Free energy of the face-cubic antiferromagnet on the medial bow-tie lattice

The infinite medial bow-tie lattice has sites A to E in each cell (x,y). The bonds are A–B, A–C, A–D(0,−1), A–E(0,−1), B–C, B–C(−1,0), B–D, C–E, D–E, D–E(−1,0) and their translates, where a bare letter means cell 0. Each site has a unit vector along one of the axes X, Y, Z or their opposites x, y, z, and cᵢⱼ is the scalar product of two of them. The Boltzmann weight has a factor (2/5)^cᵢⱼ for each bond. Z sums these weights on a box of N sites with free boundaries. Bound p = lim (ln Z)/N, which is −βf per site.

Bounds are rounded outwards (lower ones down, upper ones up). Gaps and percentages come from the printed numbers.

The best product state found is uniform. Its mean log weight is zero, so its entropy gives p ≥ 1.7917 (Gibbs–Bogoliubov).

Order the sites by y, then x, then letter, and write the weight as a product of one factor W per site, which depends on that site and on a few earlier ones, its shield. Summing over the last site turns its W into a number R(shield), and so on backwards, so each site multiplies Z by between min R and max R. Moving a positive factor from some sites in one W to their translates in another leaves p unchanged, and can make R more even. Each site is numbered 0, and its shield 1, 2, … is the first k of its list.
A: E(0,−1), D(0,−1), C(−1,0), E(−1,0), D(1,−1), E(1,−1)
B: A, C(−1,0), E(−1,0), D(1,−1), E(1,−1), D(−1,0)
C: B, A, D(1,−1), E(1,−1), E(−1,0), D(2,−1)
D: B, E(−1,0), C, D(−1,0), D(1,−1), E(1,−1)
E: D, C, D(1,−1), E(1,−1), D(−1,0), E(−1,0)
Shield states are listed up to rotations and reflections of all the spins together.

With nothing moved, only the sites that interact with site 0 matter.
A: W = (2/5)^(c₀₁ + c₀₂), so R(XX) = 4/25 + 4 + 25/4 = 1041/100, R(XY) = 2×2/5 + 2 + 2×5/2 = 39/5, R(Xx) = 6.
B: W = (2/5)^(c₀₁ + c₀₂), so R(XX) = 4/25 + 4 + 25/4 = 1041/100, R(XY) = 2×2/5 + 2 + 2×5/2 = 39/5, R(Xx) = 6.
C: W = (2/5)^(c₀₁ + c₀₂), so R(XX) = 4/25 + 4 + 25/4 = 1041/100, R(XY) = 2×2/5 + 2 + 2×5/2 = 39/5, R(Xx) = 6.
D: W = (2/5)^(c₀₁ + c₀₂), so R(XX) = 4/25 + 4 + 25/4 = 1041/100, R(XY) = 2×2/5 + 2 + 2×5/2 = 39/5, R(Xx) = 6.
E: W = (2/5)^(c₀₁ + c₀₂), so R(XX) = 4/25 + 4 + 25/4 = 1041/100, R(XY) = 2×2/5 + 2 + 2×5/2 = 39/5, R(Xx) = 6.
Hence 6 × 6 × 6 × 6 × 6 ≤ e^(5p) ≤ 1041/100 × 1041/100 × 1041/100 × 1041/100 × 1041/100, and 1.791 ≤ p ≤ 2.343.

At k = 2, move factors from 1,2 of A to 0,1 of E and 1,2 of C to 0,1 of B.
A: W = (2/5)^(c₀₁ + c₀₂) · (3/4)^c₁₂, so R(XX) = 3/25 + 4×3/4 + 75/16 = 3123/400, R(XY) = 2×2/5 + 2 + 2×5/2 = 39/5, R(Xx) = 6×4/3 = 8.
B: W = (2/5)^(c₀₁ + c₀₂) · (4/3)^c₀₁, so R(XX) = 0.213 + 4 + 4.688 = 8.901, R(XY) = 0.533 + 0.400 + 2 + 1.875 + 2.500 = 7.308, R(Xx) = 1.333 + 4 + 0.750 = 6.083.
C: W = (2/5)^(c₀₁ + c₀₂) · (3/4)^c₁₂, so R(XX) = 3/25 + 4×3/4 + 75/16 = 3123/400, R(XY) = 2×2/5 + 2 + 2×5/2 = 39/5, R(Xx) = 6×4/3 = 8.
D: W = (2/5)^(c₀₁ + c₀₂), so R(XX) = 4/25 + 4 + 25/4 = 1041/100, R(XY) = 2×2/5 + 2 + 2×5/2 = 39/5, R(Xx) = 6.
E: W = (2/5)^(c₀₁ + c₀₂) · (4/3)^c₀₁, so R(XX) = 0.213 + 4 + 4.688 = 8.901, R(XY) = 0.533 + 0.400 + 2 + 1.875 + 2.500 = 7.308, R(Xx) = 1.333 + 4 + 0.750 = 6.083.
Hence, rounding outwards, 39/5 × 6.083 × 39/5 × 6 × 6.083 ≤ e^(5p) ≤ 8 × 8.901 × 8 × 1041/100 × 8.901, and 1.902 ≤ p ≤ 2.175.

At k = 3, move factors from 2,3 of A to 3,0 of C; 1,2 of A to 0,1 of E; 1,2 of B to 0,3 of A; 2,3 of B to 2,0 of E; 1,2 of C to 0,1 of B; 1,2 of D to 0,3 of B; 1,3 of D to 1,0 of C and 1,2 of E to 0,3 of D.
A: W = (2/5)^(c₀₁ + c₀₂) · (20/19)^c₂₃ · (19/25)^c₁₂ · (6/5)^c₀₃, so R(XXX) = 7.520, R(XXY) = 7.937, R(XXx) = 0.096 + 4×0.722 + 5.415 = 8.399, R(XYX) = 0.480 + 0.400 + 2 + 2.083 + 2.500 = 7.463, R(XYY) = 7.856, R(XYZ) = 7.833, R(XYx) = 8.233, R(XYy) = 7.822, R(XxX) = 7.542, R(XxY) = 7.939, R(Xxx) = 8.356.
B: W = (2/5)^(c₀₁ + c₀₂) · (5/6)^c₁₂ · (13/12)^c₂₃ · (15/11)^c₀₁ · (17/13)^c₀₃, so R(XXX) = 7.033, R(XXY) = 7.395, R(XXx) = 0.1283 + 4×0.7692 + 4.6105 ≈ 7.816, R(XYX) = 0.713 + 0.400 + 2 + 1.402 + 2.500 = 7.015, R(XYY) = 7.381, R(XYZ) = 7.351, R(XYx) = 7.715, R(XYy) = 7.342, R(XxX) = 7.027, R(XxY) = 7.403, R(Xxx) = 7.802.
C: W = (2/5)^(c₀₁ + c₀₂) · (19/20)^c₀₃ · (11/15)^c₁₂ · (15/16)^c₀₁, so R(XXX) = 8.184, R(XXY) = 7.934, R(XXx) = 0.11579 + 4×0.73333 + 4.64444 ≈ 7.694, R(XYX) = 8.063, R(XYY) = 8.053, R(XYZ) = 7.944, R(XYx) = 7.828, R(XYy) = 7.838, R(XxX) = 1.2145 + 4×1.3636 + 1.5311 = 8.200, R(XxY) = 8.191, R(Xxx) = 8.182.
D: W = (2/5)^(c₀₁ + c₀₂) · (13/17)^c₁₂ · (16/15)^c₁₃ · (16/13)^c₀₃, so R(XXX) = 7.566, R(XXY) = 7.994, R(XXx) = 0.093 + 4×0.717 + 5.515 = 8.476, R(XYX) = 7.918, R(XYY) = 7.424, R(XYZ) = 7.843, R(XYx) = 7.783, R(XYy) = 8.302, R(XxX) = 8.430, R(XxY) = 7.903, R(Xxx) = 0.996 + 4×1.226 + 1.509 = 7.409.
E: W = (2/5)^(c₀₁ + c₀₂) · (25/19)^c₀₁ · (12/13)^c₀₂ · (13/16)^c₁₂, so R(XXX) = R(XXY) = R(XXx) = 0.1579 + 4×0.8125 + 4.1810 ≈ 7.589, R(XxX) = R(XxY) = R(Xxx) = 1.754 + 4×1.231 + 0.863 = 7.541, and otherwise R = 7.504.
Hence, rounding outwards, 7.463 × 7.015 × 7.693 × 7.408 × 7.503 ≤ e^(5p) ≤ 8.400 × 7.816 × 8.201 × 8.476 × 7.589, and 2.003 ≤ p ≤ 2.091.

Next, arbitrary moved factors are optimized for each side separately, the lower one by a local search. The upper bound is then the Markov entropy decomposition, which replaces the entropy per site by that of a site given its shield. Gaps are relative to Δ = p − 1.7918, the gain over uniformly random states, which is 0.254 at the midpoint of the best bounds.
k | shield states | p ≥ | p ≤ | gap/Δ | time
2 | 15 | 1.903 | 2.171 | 106% | 0.1 s
3 | 55 | 2.019 | 2.073 | 21% | 0.2 s
4 | 240 | 2.032 | 2.063 | 12% | 0.4 s
5 | 1,180 | 2.0431 | 2.0492 | 2.4% | 1 s
6 | 6,240 | 2.0450 | 2.0475 | 0.98% | 30 s

The Bethe approximation, 2.0713, lies 9.4% of Δ above the best upper bound. At k = 4, the upper bound is 2.343 with nothing moved, no better with one-site factors and 2.063 with pairs, as with all factors.

The local distribution that attains the k = 6 upper bound has, uncertified, ⟨cᵢⱼ⟩ = −0.271, against 0 in the product state. With the weight (2/5)^(cᵢⱼ) changed to w^(cᵢⱼ), the bounds on p are these.
w | product state ≥ | k = 4 ≥ | k = 4 ≤
1/6 | 2.523 | 2.681 | 2.759
1/4 | 2.078 | 2.326 | 2.395
1/3 | 1.831 | 2.132 | 2.178
2/5 | 1.791 | 2.032 | 2.063
1/2 | 1.791 | 1.933 | 1.948
3/5 | 1.791 | 1.8709 | 1.8767
3/4 | 1.791 | 1.8178 | 1.8190